Confining the equilibrium size of ¹A₁ in two electrons on charges 1, 1/3, 1/3, 1/3 and 1/3 (centred tetrahedron)

Two electrons move in the continuum around fixed point charges: X(2), X(3), X(4) and X(5) form a regular tetrahedron, at a distance R from X(1) at its centre. In atomic units Ĥ = h₁ + h₂ + 1/r₁₂ + C/R, with h = −∇²/2 − 1/r_X(1) − (1/3)/r_X(2) − (1/3)/r_X(3) − (1/3)/r_X(4) − (1/3)/r_X(5). Here C/R is the centres' exact repulsion, so C is 4·(1/3)/1 + 6·(1/9)/1.633 ≈ 1.742. The point group is Td, with X(1) at (0, 0, 0)R and X(2) at (0.58, 0.58, 0.58)R and the others placed by symmetry. E(R) is the lowest level in ¹A₁ (totally symmetric). Where is its minimum, with the shape held fixed?

Bounds are rounded outwards (lower ones down, upper ones up), C is rounded down in the bound for small R, and each chord's constant term comes from its rounded slope. Gaps and percentages come from the printed numbers, and the gaps are rounded up.

At each size, h is replaced by certified lower bounds on its levels, and 1/r₁₂ by the smaller (Q r₁₂ Q)⁻¹ on a set Q of orbital pairs. That is Bazley's lower bound on E, and it also gives a ρ below the next level. A normalized ψ of K correlated Gaussians gives the upper bound λ, with residual r = (Ĥ − λ)ψ. For a shift c that makes Ĥ + c positive, (Ĥ − E)(Ĥ − ρ)/(Ĥ + c) ≥ 0. This weighted form of Temple's inequality puts E within the gap μ(ρ + c)/(ρ − λ) of λ, for a certified μ ≥ ⟨r|(Ĥ + c)⁻¹|r⟩, rounded up far enough to cover the rounding of λ. An uncertified scan with a small basis locates the well and guides the choice of sizes. At R = 1.85, where ρ = −0.457 and c = 3.079:

K | λ | weighted gap
8 | −0.8378 | 0.00369·2.622/0.3808 ≤ 0.0255
16 | −0.83914 | 0.000533·2.622/0.38214 ≤ 0.00366
32 | −0.839335 | 4.56×10⁻⁵·2.622/0.382335 ≤ 0.000313
64 | −0.8393512 | 3.43×10⁻⁶·2.622/0.3823512 ≤ 0.0000236

The well's lowest upper bound is U = −0.8393512, at R = 1.85. Other sizes, each with its own c, can do with fewer Gaussians where they lie well above that:

R | Bazley | ρ | K | λ | weighted gap | best lower bound L | seconds
0.7 | −0.3302 | 0.426 | 8 | −0.3002 | 0.00375·4.539/0.7262 ≤ 0.0235 | −0.3237 | 8.1
1.3 | −0.8104 | −0.288 | 16 | −0.79157 | 0.000500·3.073/0.50357 ≤ 0.00306 | −0.79463 | 11
1.67 | −0.8517 | −0.426 | 32 | −0.835847 | 4.57×10⁻⁵·2.692/0.409847 ≤ 0.000301 | −0.836148 | 22
1.795 | −0.8539 | −0.445 | 64 | −0.8390266 | 3.51×10⁻⁶·2.645/0.3940266 ≤ 0.0000236 | −0.8390502 | 60
1.833 | −0.8541 | −0.453 | 64 | −0.8393103 | 3.63×10⁻⁶·2.617/0.3863103 ≤ 0.0000246 | −0.8393349 | 59
1.85 | −0.8540 | −0.457 | 64 | −0.8393512 | 3.43×10⁻⁶·2.622/0.3823512 ≤ 0.0000236 | −0.8393748 | 76
1.878 | −0.8538 | −0.462 | 64 | −0.8393112 | 3.36×10⁻⁶·2.611/0.3773112 ≤ 0.0000233 | −0.8393345 | 59
1.915 | −0.8533 | −0.469 | 64 | −0.8390681 | 3.86×10⁻⁶·2.602/0.3700681 ≤ 0.0000272 | −0.8390953 | 59
2.05 | −0.8500 | −0.491 | 64 | −0.8366560 | 3.40×10⁻⁶·2.56/0.3456560 ≤ 0.0000252 | −0.8366812 | 54
2.5 | −0.8309 | −0.540 | 32 | −0.818593 | 5.10×10⁻⁵·2.464/0.278593 ≤ 0.000452 | −0.819045 | 19
4.2 | −0.7492 | −0.602 | 16 | −0.7361 | 0.000626·2.384/0.1341 ≤ 0.0112 | −0.7473 | 11
9 | −0.6442 | −0.623 | 8 | −0.629 | 0.00300·2.544/0.006 ≤ 1.272 | −0.6442 | 6.5

Scaling lengths by R turns R²Ĥ into a kinetic energy plus R times a fixed potential, so R²E is concave and lies above its chords. Between sizes a and b, R²(E − U) is therefore at least its own chord less |U|(R − a)(b − R). Give each size with L > U the reach w = R√((L − U)/|U|), rounded down. By Cauchy–Schwarz, E stays above U between two sizes whose reaches add up to more than the step between them:

R | L − U | w | w + next w, against the step
0.7 | 0.5156512 | 0.548 | 0.848 > 0.6
1.3 | 0.0447212 | 0.3 | 0.403 > 0.37
1.67 | 0.0032032 | 0.103 | 0.1369 > 0.125
1.795 | 0.0003010 | 0.0339 | 0.04197 > 0.038
1.833 | 0.0000163 | 0.00807 | —
1.85 | −0.0000236 | no reach | —
1.878 | 0.0000167 | 0.00837 | 0.04177 > 0.037
1.915 | 0.0002559 | 0.0334 | 0.1484 > 0.135
2.05 | 0.0026700 | 0.115 | 0.503 > 0.45
2.5 | 0.0203062 | 0.388 | 1.778 > 1.7
4.2 | 0.0920512 | 1.39 | 5.72 > 4.8
9 | 0.1951512 | 4.33 | —

For small R, uniting the centres and dropping the electrons' repulsion (1s², charge 7/3) gives E ≥ −49/9 + 1.7415/R, which is at least 0.36 up to R = 0.3. Its reach there is 0.358, and 0.906 > 0.4 joins it to R = 0.7. Over R ≤ 9, then, E is lowest between R = 1.833 and 1.878 (±1.2%), which proves a local minimum. The chords there, rounded down to R²E ≥ 2.8609508 − 3.0993033R and 2.9068489 − 3.1241131R, keep E above −0.839379 and −0.839405, so that minimum is in [−0.839405, −0.8393512]. Reaching R = 9 from there costs at least 0.1951512. The minimum is between 0.2837956 and 0.283850 below separated centres with one 1s electron on a charge 1 and one 1s electron on a charge 1/3 (−1/2 − 1/18 = −5/9), a depth known to ±0.0096%. Other ways of breaking up, or of changing shape, may lie lower. Bazley's bounds alone first exceed U at R = 1.3 and 2.5, going outwards.